Orientation of FHgI in 4 kV/cm and 1.5 GW/cm²

Treat FHgI as a rigid linear rotor with B = 0.7545 GHz. A static field of 4 kV/cm acts on its dipole of 2.05 D, and a nonresonant laser of 1.5 GW/cm², polarized along that field, acts on its polarizability anisotropy of 7.3 Å³ (B3LYP/def2-TZVPPD). The coupling is 0.5034 GHz per D·kV/cm and 0.3163 GHz per Å³·GW/cm². In units of B, rounded, with constants dropped and nuclear spin ignored,

H = J² − 5.47 cos θ − 4.59 cos²θ,

where θ is the angle between axis and field. The angular momentum J has projection M = 0 on the field. Bound the lowest energy E in this sector, and its ⟨cos θ⟩. All claims are about this model, not about experiment.

Bounds, including derived ones and the tabulated min U and max U, are rounded outwards (lower ones down, upper ones up). Slacks come from the printed numbers.

Put c = cos θ and write the state's θ dependence as f(c). Then H takes f to −(1 − c²)f″ + 2cf′ + (−5.47c − 4.59c²)f. Dropping the derivatives gives E ≥ −10.06, from c = 1. The field-free state f = 1 has ⟨c⟩ = 0 and ⟨c²⟩ = 1/3, so E ≤ −1.530.

For f = exp(∫W dc) the local energy is

U = −5.47c − 4.59c² + 2cW − (1 − c²)(W′ + W²),

and Barta's inequalities put E between its least and greatest values on [−1, 1]. The least is concave in W, so finding a good polynomial W is a convex problem.

W = 2.27 gives U = −5.1529 − 0.93c + 0.5629c², with minimum −5.5370 at c = 0.83.

W = 2.3383 − 0.066c gives U ≈ −5.401647 − 0.484744c + 0.675291c² − 0.308656c³ + 0.004356c⁴, with minima −5.51553 at c = 0.62 and −5.51540 at c = 1.

W = 2.37274 − 0.138c + 0.0402c² gives U ≈ −5.491895 − 0.150044c + 0.416083c² − 0.482981c³ + 0.208196c⁴ − 0.011095c⁵ + 0.001616c⁶, with minima −5.51109 at c = 0.36 and −5.51111 at c = 0.88.

In the table, Ritz's upper bound uses a polynomial f of one degree more than W. Degree 25 gives E ≤ −5.50971573, which is 3.98 below the field-free state's energy. Slack is the distance from min U up to that bound, relative to 3.98. The moments are those of the dual optimum, an uncertified distribution on the lowest points of U.

degree of W | min U | slack | max U | Ritz | ⟨c⟩ | ⟨c²⟩ | time
0 | −5.538 | 0.71% | −3.6 | −4.3 | 0.804 | 0.646 | 40 ms
1 | −5.5156 | 0.15% | −3.9 | −5.28 | 0.788 | 0.657 | 60 ms
2 | −5.5112 | 0.037% | −4.2 | −5.485 | 0.785 | 0.659 | 80 ms
3 | −5.51019 | 0.012% | −4.4 | −5.5080 | 0.784 | 0.660 | 100 ms
5 | −5.509782 | 0.0017% | −4.98 | −5.5097133 | 0.784 | 0.660 | 200 ms
7 | −5.509727 | 0.00028% | −5.31 | −5.50971573 | 0.784 | 0.660 | 300 ms
10 | −5.50971651 | 2.0×10⁻⁵% | −5.482 | −5.50971573 | 0.784 | 0.660 | 700 ms

The state of degree 25 has ⟨c⟩ = 0.784 and ⟨c²⟩ = 0.660. Altogether −5.50971651 ≤ E ≤ −5.50971573, or about −4.157 GHz for FHgI. Barta's lower bound is closer than Ritz's upper one at degree 0, 1, 2 and 3. The constant W = 5.47/2 would make U flat, and the bound exact, if the cos²θ coupling were W² ≈ 7.48 in place of 4.59.

E is concave in the coupling x = 5.47 of cos θ, with slope −⟨cos θ⟩. Lower bounds on either side (each from its own W), with the Ritz bound at x (rounded up), therefore enclose the slope. W of degree 0 gives E ≥ −4.738 at x = 4.47 and E ≥ −6.345 at 6.47, so (−4.738 + 5.509)/1 ≤ ⟨cos θ⟩ ≤ (−5.509 + 6.345)/1, or 0.771 ≤ ⟨cos θ⟩ ≤ 0.836. W of degree 1 gives E ≥ −4.734 at x = 4.47 and E ≥ −6.309 at 6.47, so (−4.734 + 5.509)/1 ≤ ⟨cos θ⟩ ≤ (−5.509 + 6.309)/1, or 0.775 ≤ ⟨cos θ⟩ ≤ 0.800. W of degree 10 gives E ≥ −5.5018753 at x = 5.46 and E ≥ −5.5175591 at 5.48, so (−5.5018753 + 5.5097157)/0.01 ≤ ⟨cos θ⟩ ≤ (−5.5097157 + 5.5175591)/0.01, or 0.78404 ≤ ⟨cos θ⟩ ≤ 0.78434. The mean dipole of FHgI along the field is between 1.60728 and 1.60790 D.

Gaps and ratios use the printed bounds unless stated. Intermediate decimals and uncertified values are each rounded from full precision. The final lower bound is the table's at degree 10.